Heat-bath dynamics of sequences of 3 letters with forbidden neighbours

Each site of an infinite chain holds one of a, b, c. There may be no string bb, bc, cb or cc. A configuration's weight has a factor 3 for each c. At rate 1 each site is redrawn given all the others. Bound the generator's gap Δ in equilibrium.

All bounds are rounded outwards (lower ones down, upper ones up). The percentage width comes from the printed bounds, as does the percentage after “at least”, which is rounded down.

Minus the generator is H = Σhᵢ, with projectors hᵢ = 1 − (conditional average over site i). In each context, with a dot for that site, the odds of a:b:c are
1:1:3 in a·a
Elsewhere its value is forced.
The moves connect all fillings of 2 or more sites, so only constants are invariant.

Path coupling gives Δ ≥ κ if a one-site difference between two copies always heals faster, by κ, than it spreads. The same update rule extends to forbidden configurations, so the copies may pass through those. The difference heals at rate 1, and spreads at the total variation by which it shifts a neighbour's law. When the site beyond is a, b, c, that is:
difference | either side | worst total
a/b | 4/5, 0, 0 | 8/5
a/c | 4/5, 0, 0 | 8/5
b/c | 0, 0, 0 | 0
So κ = 1 − 8/5 = −3/5, which fails.

H² is H plus anticommutators, and only nearby ones can be negative. They obey {hᵢ,hⱼ} ≥ −c(hᵢ + hⱼ), with c the largest canonical correlation below 1 between the two sites, given the rest. The leading cases, one for each nonzero value:
context | joint weights | c²
a··a | [[1,1,3], [1,0,0], [3,0,0]] | 16/25
So c ≤ 4/5: H² ≥ (1 − 2c)H has coefficient −3/5 and fails.

The transfer matrix on a, b, c is [[1,1,3], [1,0,0], [1,0,0]]. From x(x² − x − 4) = 0 its top eigenvalue is (1 + √17)/2, with left vector (1, 0.3904, 1.171) and right (1, 0.3904, 0.3904). Unrounded, these give P(aa) = 0.24254, P(ab) = 0.09468, P(ac) = 0.28405, P(ba) = 0.09468, P(ca) = 0.28405.

Upper bounds. A test function Σₓe^(ikx)uₓ gives Δ ≤ f/S, its Dirichlet form over its variance, per site. Below, [w] is 1 where the string w occurs and 0 elsewhere. For u = [a] at k = π, f sums probability × rate × |change|² over one direction of each move that contributes: (b→a) 0.0947 × 1/5 × 1; (c→a) 0.284 × 1/5 × 1. S is the Fourier sum of the covariances at all distances, and both come from unrounded values. The best few distinct bounds from each length of string, with k the best multiple of π/2 or π/3 for each u:
u | mean | covariance at distance 0, 1, … | k | S | f | Δ ≤
[a] | 0.621 | 0.235, −0.143, 0.0874 | π | 0.970 | 0.0757 | 0.0781
[c] | 0.284 | 0.203, −0.0807, 0.0492 | π | 0.617 | 0.114 | 0.185
[a] − [b] | 0.527 | 0.439, −0.224, 0.137 | π | 1.587 | 0.1894 | 0.120
[a] − [c] | 0.337 | 0.792, −0.439, 0.268 | π | 3.0421 | 0.30299 | 0.0996
[aa] | 0.243 | 0.184, 0.0359, −0.0219 | 2π/3 | 0.194 | 0.0757 | 0.391
[ac] | 0.284 | 0.203, −0.0807, 0.0492 | π | 0.617 | 0.114 | 0.185
[aca] | 0.284 | 0.203, −0.0807, 0.0492 | π | 0.617 | 0.114 | 0.185
[cac] | 0.130 | 0.113, −0.0169, 0.0425 | π | 0.3182 | 0.1514 | 0.476
Optimizing u on 2, 3, 4, 5, 6 sites (2, 6, 10, 22, 42 parameters, 0.04 s) gives Δ ≤ 0.0781, 0.0596876, 0.0596876, 0.0596876, 0.0596876 at k = π.

Lower bounds. Let εₘ be the least nonzero level of m consecutive terms with the worst fixed boundary. Terms more than 1 apart commute, so their products are ≥ 0, and ‖h‖ ≤ 1. Squaring the block and adding its translates, as Knabe did, then gives Δ ≥ (mεₘ − 1)/(m − 1), which no length below makes positive. Gosset and Mozgunov's weights j(m + 1 − j) on the terms give (75/77)(ε₈ − 1/15) at m = 8. A semidefinite program also finds a γ for which H² − γH splits into positive m-term pieces and positive distant products, so Δ ≥ γ.
m | largest matrix | εₘ ≥ | that boundary | Gosset–Mozgunov | unknowns in the program | γ | seconds
2 | 5 | 1/5 | a…a | none | 3 | fails (≈ −0.60) | 0.01
3 | 11 | 0.1471 | a…a | none | 22 | fails (≈ −0.037) | 0.01
4 | 21 | 0.1223 | a…a | none | 107 | 0.0596875 | 0.04
5 | 43 | 0.1056 | a…a | none | – | not run | <0.01
6 | 85 | 0.0952 | a…a | none | – | not run | 0.01
7 | 171 | 0.0877 | a…a | 0.00436 | – | not run | 0.02
8 | 341 | 0.0825 | a…a | 0.0154 | – | not run | 0.1

So 0.0596875 ≤ Δ ≤ 0.0596876, a width of under 0.001% of the upper bound. The level ε₈ exceeds Δ by at least 38%.